Completing the square for a cosh-type well on the line

(a) A particle on the line has H = −d²/dx² + V with V = (1/2) cosh⁴x + (1/4) cosh²x − 4 sech⁴x (ħ²/2m = 1). E₀ is its lowest energy. Bound E₀ from below by factorizing H, and from above by a trial state.
(b) As in (a), with V = (1/2) cosh⁴x + 2 cosh²x − 4 sech⁴x.

Bounds are rounded outwards (lower ones down, upper ones up). Gaps, and the percentages by which bounds miss, come from the rounded numbers as printed.

(a) The ground state has no node, so work among even states. Put y = sech²x ∈ (0, 1], so that y′ = −2y tanh x, tanh²x = 1 − y and V = 1/(2y²) + 1/(4y) − 4y².

For real W(x), integrating ‖ψ′ + Wψ‖² by parts gives H = A†A + U, with A = d/dx + W and U = V + W′ − W². As A†A ≥ 0, E₀ ≥ inf U, and a number lies under U if the difference can be written with no negative term.

With W = a tanh x, U = 1/(2y²) + 1/(4y) − a² + (a² + a)y − 4y², and inf U is largest near a = 2.52. For W = (63/25) tanh x,
  W′ = 63y/25 and W² = 3969/625 − 3969y/625
  U = 1/(2y²) + 1/(4y) − 3969/625 + 5544y/625 − 4y²
  y²(U + 73/100) = 1/2 + y/4 − 14051y²/2500 + 5544y³/625 − 4y⁴ = (1 − y)[4y(y − 3/4)² + (9/8)(y − 2/3)² + 23y²/5000] ≥ 0
so E₀ ≥ −73/100 = −0.73.

With W = (a/y + b) tanh x, U = (1/2 − a²)/y² + (a² − 2ab + 2a + 1/4)/y + 2ab − b² − a + (b² + b)y − 4y², and inf U is largest near a = 0.353 and b = 2.23. For W = (1/(3y) + 9/4) tanh x,
  W′ = 2/(3y) − 1/3 + 9y/4 and W² = 1/(9y²) + 25/(18y) + 57/16 − 81y/16
  U = 7/(18y²) − 17/(36y) − 187/48 + 117y/16 − 4y²
  y²(U + 2/3) = 7/18 − 17y/36 − 155y²/48 + 117y³/16 − 4y⁴ = (1 − y)[4y(y − 7/12)² + (65/48)(y − 8/15)² + 1/270] ≥ 0
so E₀ ≥ −2/3 > −0.667.

Upper bound. The mean energy of any trial state is at least E₀. The state ψ = (sech x)^a has ⟨yⁿ⁺¹⟩/⟨yⁿ⟩ = 2(a + n)/(2a + 2n + 1), and kinetic energy a²/(2a + 1). So ⟨H⟩ = a²/(2a + 1) + (2a − 1)(2a − 3)/(8(a − 1)(a − 2)) + (2a − 1)/(8(a − 1)) − 16a(a + 1)/((2a + 1)(2a + 3)), which has a minimum near a = 3.25, and a = 3 gives E₀ ≤ 9/7 + 15/16 + 5/16 − 64/21 = −43/84 < −0.511.

A more flexible state does better. Take ψ = (1 − y/2)φ with φ = sech⁴x, so that ψ′/φ = (3y − 4) tanh x. Averaging over the normalized φ², ⟨yⁿ⁺¹⟩/⟨yⁿ⟩ = 2(n + 4)/(2n + 9), so ⟨1/y²⟩ = 35/24, ⟨1/y⟩ = 7/6, ⟨y⟩ = 8/9, ⟨y²⟩ = 80/99, ⟨y³⟩ = 320/429 and ⟨y⁴⟩ = 896/1287. Then
  norm = ⟨1 − y + y²/4⟩ = 1 − 8/9 + 20/99 = 31/99
  kinetic = ⟨16 − 40y + 33y² − 9y³⟩ = 16 − 320/9 + 80/3 − 960/143 = 512/1287
  potential = ⟨1/(2y²) − 1/(4y) − 1/8 + y/16 − 4y² + 4y³ − y⁴⟩ = 35/48 − 7/24 − 1/8 + 1/18 − 320/99 + 1280/429 − 896/1287 = −3959/6864
and E₀ ≤ (512/1287 − 3959/6864)/(31/99) = −3685/6448 < −0.571.

So −0.667 ≤ E₀ ≤ −0.571, a gap of 3.6% of the zero-point energy (2.66). Numerically (uncertified) E₀ ≈ −0.5909. On the same scale the lower bounds −0.730 and −0.667 miss it by 5.2% and 2.9%, and the upper bounds −0.511 and −0.571 by 3.0% and 0.75%. In the numerical state, and for the last W, ⟨A†A⟩ makes up 9% of E₀ + 2/3 and ⟨U + 2/3⟩ the other 91%.

(b) Put y = sech²x ∈ (0, 1], so that y′ = −2y tanh x, tanh²x = 1 − y and V = 1/(2y²) + 2/y − 4y².

With W = a tanh x, U = 1/(2y²) + 2/y − a² + (a² + a)y − 4y², and inf U is largest near a = 2.88. For W = (17/6) tanh x,
  W′ = 17y/6 and W² = 289/36 − 289y/36
  U = 1/(2y²) + 2/y − 289/36 + 391y/36 − 4y²
  y²(U − 4/3) = 1/2 + 2y − 337y²/36 + 391y³/36 − 4y⁴ = (1 − y)[4y(y − 247/288)² + (1/2 − 9169y/20736)] ≥ 0
so E₀ ≥ 4/3 > 1.333.

With W = (a/y + b) tanh x, U = (1/2 − a²)/y² + (a² − 2ab + 2a + 2)/y + 2ab − b² − a + (b² + b)y − 4y², and inf U is largest near a = 0.561 and b = 2.44. For W = (17/(30y) + 73/30) tanh x,
  W′ = 17/(15y) − 17/30 + 73y/30 and W² = 289/(900y²) + 731/(300y) + 949/300 − 5329y/900
  U = 161/(900y²) + 209/(300y) − 373/100 + 7519y/900 − 4y²
  y²(U − 3/2) = 161/900 + 209y/300 − 523y²/100 + 7519y³/900 − 4y⁴ = (1 − y)[4y(y − 3/5)² + (401/900)(y − 254/401)² + 1/8020] ≥ 0
so E₀ ≥ 3/2 = 1.5.

Upper bound. The state ψ = (sech x)^a has ⟨yⁿ⁺¹⟩/⟨yⁿ⟩ = 2(a + n)/(2a + 2n + 1), and kinetic energy a²/(2a + 1). So ⟨H⟩ = a²/(2a + 1) + (2a − 1)(2a − 3)/(8(a − 1)(a − 2)) + (2a − 1)/(a − 1) − 16a(a + 1)/((2a + 1)(2a + 3)), which has a minimum near a = 3.59, and a = 7/2 gives E₀ ≤ 49/32 + 4/5 + 12/5 − 63/20 = 253/160 < 1.582.

A more flexible state does better. Take ψ = (1 − y/2)φ with φ = (sech x)^(9/2), so that ψ′/φ = (13y/4 − 9/2) tanh x. Averaging over the normalized φ², ⟨yⁿ⁺¹⟩/⟨yⁿ⟩ = (2n + 9)/(2(n + 5)), so ⟨1/y²⟩ = 48/35, ⟨1/y⟩ = 8/7, ⟨y⟩ = 9/10, ⟨y²⟩ = 33/40, ⟨y³⟩ = 429/560 and ⟨y⁴⟩ = 1287/1792. Then
  norm = ⟨1 − y + y²/4⟩ = 1 − 9/10 + 33/160 = 49/160
  kinetic = ⟨81/4 − 99y/2 + 637y²/16 − 169y³/16⟩ = 81/4 − 891/20 + 21021/640 − 72501/8960 = 813/1792
  potential = ⟨1/(2y²) + 3/(2y) − 15/8 + y/2 − 4y² + 4y³ − y⁴⟩ = 24/35 + 12/7 − 15/8 + 9/20 − 33/10 + 429/140 − 1287/1792 = 27/1280
and E₀ ≤ (813/1792 + 27/1280)/(49/160) = 2127/1372 < 1.551.

So 1.500 ≤ E₀ ≤ 1.551, a gap of 1.7% of the zero-point energy (3.04). Numerically (uncertified) E₀ ≈ 1.5393. On the same scale the lower bounds 1.333 and 1.500 miss it by 6.8% and 1.3%, and the upper bounds 1.582 and 1.551 by 1.4% and 0.38%. In the numerical state, and for the last W, ⟨A†A⟩ makes up 3% of E₀ − 3/2 and ⟨U − 3/2⟩ the other 97%.